Casimir inequalities for the spin-1 Heisenberg period-three chain

Each cell n ∈ ℤ has spins aₙ, bₙ and cₙ of length 1 (ħ = 1), and

H = Σₙ [aₙ·bₙ − bₙ·cₙ + 2 cₙ·aₙ₊₁].

Bound the ground-state energy per cell, e, in exact rationals by adding angular momenta.

Bounds and percentage ranges are rounded outwards (lower ends down, upper ends up). The gap and percentages come from the printed bounds.

Averaged over n, let x = ⟨aₙ·bₙ⟩, y = ⟨bₙ·cₙ⟩ and z = ⟨cₙ·aₙ₊₁⟩, so that e = x − y + 2z. A block here is two groups of spins, with one coupling inside each and one between them. The pairs in a group of total length A add up to [A(A + 1) − Σs(s + 1)]/2, and groups of lengths A ≥ B have a scalar product in [−B(A + 1), AB]. A block's lowest level is a linear inequality on the means, and a linear program combines these.

Single bonds give x ≥ −2, y ≤ 1 and z ≥ −2, so e ≥ −2 − 1 − 4 = −7.

Blocks of three spins:
- a₂·(c₁ + b₂) ≥ −1×(2 + 1), so x + z ≥ −3 (the last optimum had −4).
Then e = (x + z) − y + z ≥ −3 − 1 − 2 = −6. An optimal point is x = −1, y = 1, z = −2. Such blocks of four, five or six gain nothing in x, y and z alone.

All two-group blocks of up to six among seven consecutive spins (ordered a₁, b₁, c₁, a₂, …), with 18 unknowns, stay at −6.

From above, take products of blocks in which two groups at full length are coupled to their least total spin. The projection theorem gives the moments, and a bond between blocks has their product. Periods of 1, 2 and 3 cells were searched.
- Single spins, repeated every cell: point a₁ up and b₁, c₁ down. Then x = −1, y = 1 and z = −1, so e ≤ −4.
- Pairs: nothing lower was found.
- Up to five spins, repeated every cell: couple c₁ + b₂ (spin 2) with a₂ to total spin 1, pointing up, so that, for example, ⟨c₁·a₂⟩ = −3/2, ⟨cᶻ₁⟩ = 3/4 and ⟨aᶻ₂⟩ = −1/2. Then x = −3/2, y = 9/16 and z = −3/2, so e ≤ −81/16 = −5.0625.

Numerically, locally translation-invariant density matrices on 7 spins certify e ≥ −5.3272 (0.4 s for the best cluster tried), and a matrix-product state of bond dimension 32 certifies e ≤ −5.3210 (0.5 s). The gap between the rational bounds −6 and −81/16 is 0.938, about 18% of |e| ≈ 5.3210. By the numerical bounds, the rational lower bound's own error is 71 to 73% of that gap.

The matrix-product state has x = −1.206, y = 0.792 and z = −1.661 (uncertified). Its excess over −6 is the sum of each inequality's slack times its multiplier:

inequality | slack | multiplier | product
x + z ≥ −3 | 0.133 | 1 | 0.133
y ≤ 1 | 0.208 | 1 | 0.208
z ≥ −2 | 0.339 | 1 | 0.339

These products, from the rounded means, add up to 0.680.

With coupling J on the z bonds, e = x − y + Jz. The inequalities above give:

J | optimal x, y, z | e ≥
0 to 1 | −2, 1, −1 | −3 − J
1 to 4 | −1, 1, −2 | −2 − 2J